Is Seidl's plan optimal for three electrons with a softened Coulomb repulsion?

On a continuous line, the unit cells from x = 0 to 13 have constant densities ρ = A 0.05, B 0.1, C 0.15, D 0.25, E 0.35, F 0.4, G 0.45, H 0.4, J 0.35, K 0.25, L 0.15, M 0.05, P 0.05. Pairs at distance d repel with w = 1/√(d² + 20.25). V is the least mean repulsion of any plan, a joint distribution of the 3 positions with density ρ.

Bounds on V are rounded outwards (lower ones down, upper ones up), and percentages come from the printed numbers. Numbers after “at least” are rounded down, and those after “within” up, as is the constant κ.

With ∫xρ = 19.25 and ∫x²ρ = 144.000, the mean d² of a pair is at most (144.000 − 370.563/3) ≈ 20.48, which would need a fixed centre of mass. As w is falling and convex in d², V ≥ 0.470.

The running totals of ρ are 0.05, 0.15, 0.3, 0.55, 0.9, 1.3, 1.75, 2.15, 2.5, 2.75, 2.9, 2.95, 3. Seidl's plan puts particles where they reach t, t + 1 and t + 2, for t uniform in (0, 1), moving linearly through
t | positions | repulsion, at the unrounded positions
0 | 0, 5.25, 7.63 | 0.454
0.05 | 1, 5.38, 7.75 | 0.479
0.15 | 2, 5.63, 8 | 0.503
0.3 | 3, 6, 8.43 | 0.522
0.5 | 3.8, 6.44, 9 | 0.530
0.55 | 4, 6.56, 9.2 | 0.530
0.75 | 4.57, 7, 10 | 0.522
0.9 | 5, 7.38, 11 | 0.503
0.95 | 5.13, 7.5, 12 | 0.475
1 | 5.25, 7.63, 13 | 0.451
Integrating over t gives V ≤ 0.5107676. The plan would be optimal if w were convex in d, but w is concave below d ≈ 3.18. The tangent at d = 5.73 stays under w down to 0, and using it on that stretch makes w convex and gives V ≥ 0.4953796. The two differ because neighbours come within 2.38.

A plan on cell centres becomes a continuous one, with the same distances, when all particles slide together across their cells. This one gives V ≤ 0.5087:
probability | cells | d | repulsion, rounded
0.05 | AGJ | 6, 8, 2 | 0.1333 + 0.1089 + 0.2031 = 0.4453
0.1 | BHH | 6, 6, 0 | 0.1333 + 0.1333 + 0.2222 = 0.4888
0.1 | CGJ | 4, 6, 2 | 0.1661 + 0.1333 + 0.2031 = 0.5025
0.05 | CHH | 5, 5, 0 | 0.1487 + 0.1487 + 0.2222 = 0.5196
0.1 | DGJ | 3, 5, 2 | 0.1849 + 0.1487 + 0.2031 = 0.5367
0.05 | DGK | 3, 6, 3 | 0.1849 + 0.1333 + 0.1849 = 0.5031
0.1 | DHJ | 4, 5, 1 | 0.1661 + 0.1487 + 0.2169 = 0.5317
0.2 | EFK | 1, 5, 4 | 0.2169 + 0.1487 + 0.1661 = 0.5317
0.1 | EGL | 2, 6, 4 | 0.2031 + 0.1333 + 0.1661 = 0.5025
0.05 | EGP | 2, 8, 6 | 0.2031 + 0.1089 + 0.1333 = 0.4453
0.05 | FFL | 0, 5, 5 | 0.2222 + 0.1487 + 0.1487 = 0.5196
0.05 | FFM | 0, 6, 6 | 0.2222 + 0.1333 + 0.1333 = 0.4888

For a lower bound, take any plan and round each coordinate up or down at random, independently and without bias, to a mesh of spacing h. That adds a variance of h²/6 on average, so if w″ ≤ κ the repulsion rises by at most κh²/6 for each pair, or κh²/2 in all. Here w″ peaks at d² = 30.375, and κ = 0.00223 suffices. Whatever the plan, each cell's weight goes equally to its ends, giving node occupations m. So for any potential u on the nodes, the rounded plan costs at least the mesh bound, Σmu + min(repulsion − Σu), minimized over all their configurations. For h = 1, with an optimal u rounded:
x = 0, 1, 2, 3, 4, 5, 6, 7, 8, 9, 10, 11, 12, 13: m = 0.025, 0.075, 0.125, 0.2, 0.3, 0.375, 0.425, 0.425, 0.375, 0.3, 0.2, 0.1, 0.05, 0.025; u = 0.0013, 0.0263, 0.0548, 0.0876, 0.1217, 0.1497, 0.1605, 0.1605, 0.1484, 0.1192, 0.0851, 0.0536, 0.0251, 0
Rounded down, Σmu is 0.37049 and the minimum is 0.13503, with particles at 5, 5 and 10.

Finer meshes, with upper bounds from sliding plans across cells of side h (the best of which stands for V in gap/V), give
h | nodes | mesh bound | κh²/2, rounded up | V ≥ | V ≤ | gap/V | time
1 | 14 | 0.5055 | 0.0012 | 0.5043 | 0.5087 | 0.87% | 0.02 s
1/2 | 27 | 0.50663 | 0.00028 | 0.50635 | 0.50742 | 0.21% | 0.02 s
1/4 | 53 | 0.506929 | 0.000070 | 0.506859 | 0.507124 | 0.052% | 0.04 s
1/8 | 105 | 0.507007 | 0.000018 | 0.506989 | 0.507056 | 0.013% | 0.2 s
1/16 | 209 | 0.5070262 | 0.0000044 | 0.5070218 | 0.5070382 | 0.0032% | 0.8 s
1/32 | 417 | 0.5070310 | 0.0000011 | 0.5070299 | 0.5070340 | 0.00081% | 5 s

In the finest mesh plan, particles come as close as 0.031, and the centre of mass has variance 0.48, against 1.1 in Seidl's. A particle's mean distance to its nearest neighbour, by its cell, is (uncertified)
cell | A | B | C | D | E | F | G | H | J | K | L | M | P
Seidl's plan | 4.81 | 4.00 | 3.31 | 2.78 | 2.45 | 2.39 | 2.50 | 2.39 | 2.45 | 2.78 | 3.31 | 4.06 | 4.94
mesh plan | 5.59 | 5.28 | 4.93 | 3.24 | 1.56 | 0.70 | 2.15 | 0.56 | 1.79 | 3.48 | 5.05 | 5.21 | 5.67

The best of these bounds are 0.5070299 ≤ V ≤ 0.5070340, so Seidl's plan is too high by at least 0.73%. Changing the range in w = 1/√(d² + s), and taking the better of the mesh h = 1/16 and the bounds from Seidl's plan:
s | V ≥ | V ≤ | Seidl's plan | which is
2.25 | 0.7972 | 0.7973 | 0.7973 | optimal, as the tangent at d = 1.91 leaves w unchanged at all its distances
6.25 | 0.688357 | 0.688378 | 0.688378 | within 0.0031%, but not proved optimal
49 | 0.37005 | 0.37006 | 0.37381 | too high by at least 1.0%
182.25 | 0.211636 | 0.211639 | 0.212781 | too high by at least 0.53%